How low can the energy of KMnO₄ go?

76 nonrelativistic electrons move in the continuum among 6 fixed point nuclei: one of charge 25, one of charge 19 and four of charge 8. All Coulomb terms are included. E is the infimum of the ground-state energy, in hartrees, over all positions of the nuclei. Bound it by hand.

Final and intermediate bounds are rounded outwards (lower ones down, upper ones up) unless marked ≈, with the constant K rounded down. Gaps come from the printed bounds.

1. The united atom. Drop every repulsion, and give a nucleus of charge Z the share Z/76 of the kinetic energy. The Hamiltonian becomes an average of bare atoms of charge 76, whose shells fill as 2, 8, 18, 32, 16:
E ≥ −2888·(2 + 8/4 + 18/9 + 32/16 + 16/25) ≥ −24953.

2. The nearest nucleus. The potential is linear in each nuclear charge, so at worst each is 0 or 25. By Baxter's inequality the whole potential energy is at least −Σ 51/dᵢ, where dᵢ is electron i's distance from the nearest nucleus. The kinetic energy at density ρ is at least K∫ρ^(5/3) (Lieb–Thirring), with K = 2.23 (Frank, Hundertmark, Jex and Nam), and Kρ^(5/3) − Wρ ≥ −cW₊^(5/2) with c = 0.4(0.6/K)^(3/2). Here c ≤ 0.0559. For W = 51/d − 51/0.22, ∫W₊^(5/2) ≤ 6·(5π²/4)·51^(5/2)·√0.22 ≤ 645000, so
E ≥ −0.0559·645000 − 76·51/0.22 ≥ −53674.

3. Teller's theorem. By Lieb and Oxford, Σ 1/rᵢⱼ averages at least the Hartree energy D less 1.68∫ρ^(4/3). Since 1.68ρ^(4/3) ≤ 0.17ρ^(5/3) + 0.84²ρ/0.17, that costs 0.84²·76/0.17 ≤ 315.5 and leaves K = 2.06, with c ≤ 0.0629. What remains is a Thomas–Fermi functional, in which atoms never bind, so each nucleus can be treated alone. The tangent to D at a cloud that screens Z/r to W = Z/(r(1 + ar)²) costs 0.4Z²a, and ∫W^(5/2) = (35π²/32)Z^(5/2)/√a.
Mn, with a = 2.6: 0.4·25²·2.6 + 0.0629·(35π²/32)·25^(5/2)/√2.6 ≤ 1966
K, with a = 2.4: 0.4·19²·2.4 + 0.0629·(35π²/32)·19^(5/2)/√2.4 ≤ 1037
O, with a = 1.8: 0.4·8²·1.8 + 0.0629·(35π²/32)·8^(5/2)/√1.8 ≤ 137.7
So E ≥ −1966 − 1037 − 4·137.7 − 315.5 ≥ −3870.

4. Separate atoms as the trial state. For this bound, take the fillings 1s² 2p⁶ 2s² 3d¹⁰ 3s² 3p³, 1s² 2p⁶ 2s² 3d⁹ and 1s² 2p⁶, which needn't be the atom's own. Average over determinants and drop exchange. By Newton's theorem each pair repels by at most ⟨1/r⟩ of its later member, so each subshell sees a point charge Z* and can be hydrogenic. Within a nodeless one there is a further factor 1 − C(4n, 2n)/16ⁿ, at most 5/8 for 1s, 0.73 for 2p and 0.78 for 3d. Some combination of hydrogenic 2p and 3p is orthogonal to the 2p already chosen, and serves as 3p with energy at most −Z*²/18; likewise for 2s and 3s.
Mn 1s²: Z* = 25 − 5/16 = 24.6875, energy −2·24.6875²/2 ≤ −609
Mn 2p⁶: Z* = 25 − 2 − 2.5·0.73 = 21.175, energy −6·21.175²/8 ≤ −336
Mn 2s²: Z* = 25 − 8 − 0.5 = 16.5, energy −2·16.5²/8 ≤ −68
Mn 3d¹⁰: Z* = 25 − 10 − 4.5·0.78 = 11.49, energy −10·11.49²/18 ≤ −73
Mn 3s²: Z* = 25 − 20 − 0.5 = 4.5, energy −2·4.5²/18 ≤ −2.2
Mn 3p³: Z* = 25 − 22 − 1 = 2, energy −3·2²/18 ≤ −0.66
K 1s²: Z* = 19 − 5/16 = 18.6875, energy −2·18.6875²/2 ≤ −349.2
K 2p⁶: Z* = 19 − 2 − 2.5·0.73 = 15.175, energy −6·15.175²/8 ≤ −172.7
K 2s²: Z* = 19 − 8 − 0.5 = 10.5, energy −2·10.5²/8 ≤ −27.5
K 3d⁹: Z* = 19 − 10 − 4·0.78 = 5.88, energy −9·5.88²/18 ≤ −17.2
O 1s²: Z* = 8 − 5/16 = 7.6875, energy −2·7.6875²/2 ≤ −59.09
O 2p⁶: Z* = 8 − 2 − 2.5·0.73 = 4.175, energy −6·4.175²/8 ≤ −13.07
Adding the atoms, E ≤ −1088.86 − 566.6 − 4·72.16 ≤ −1944.

Result: −3870 ≤ E ≤ −1944. Relative to the trial state's total binding, 1944, the gaps are 1184% (united atom), 2661% (Baxter and Lieb–Thirring) and 99.1% (Teller). Step 1 isn't extensive: for 2 copies of KMnO₄ the united atom gives −11552·(2 + 8/4 + 18/9 + 32/16 + 50/25 + 42/36) ≈ −129000, below step 2's −107348.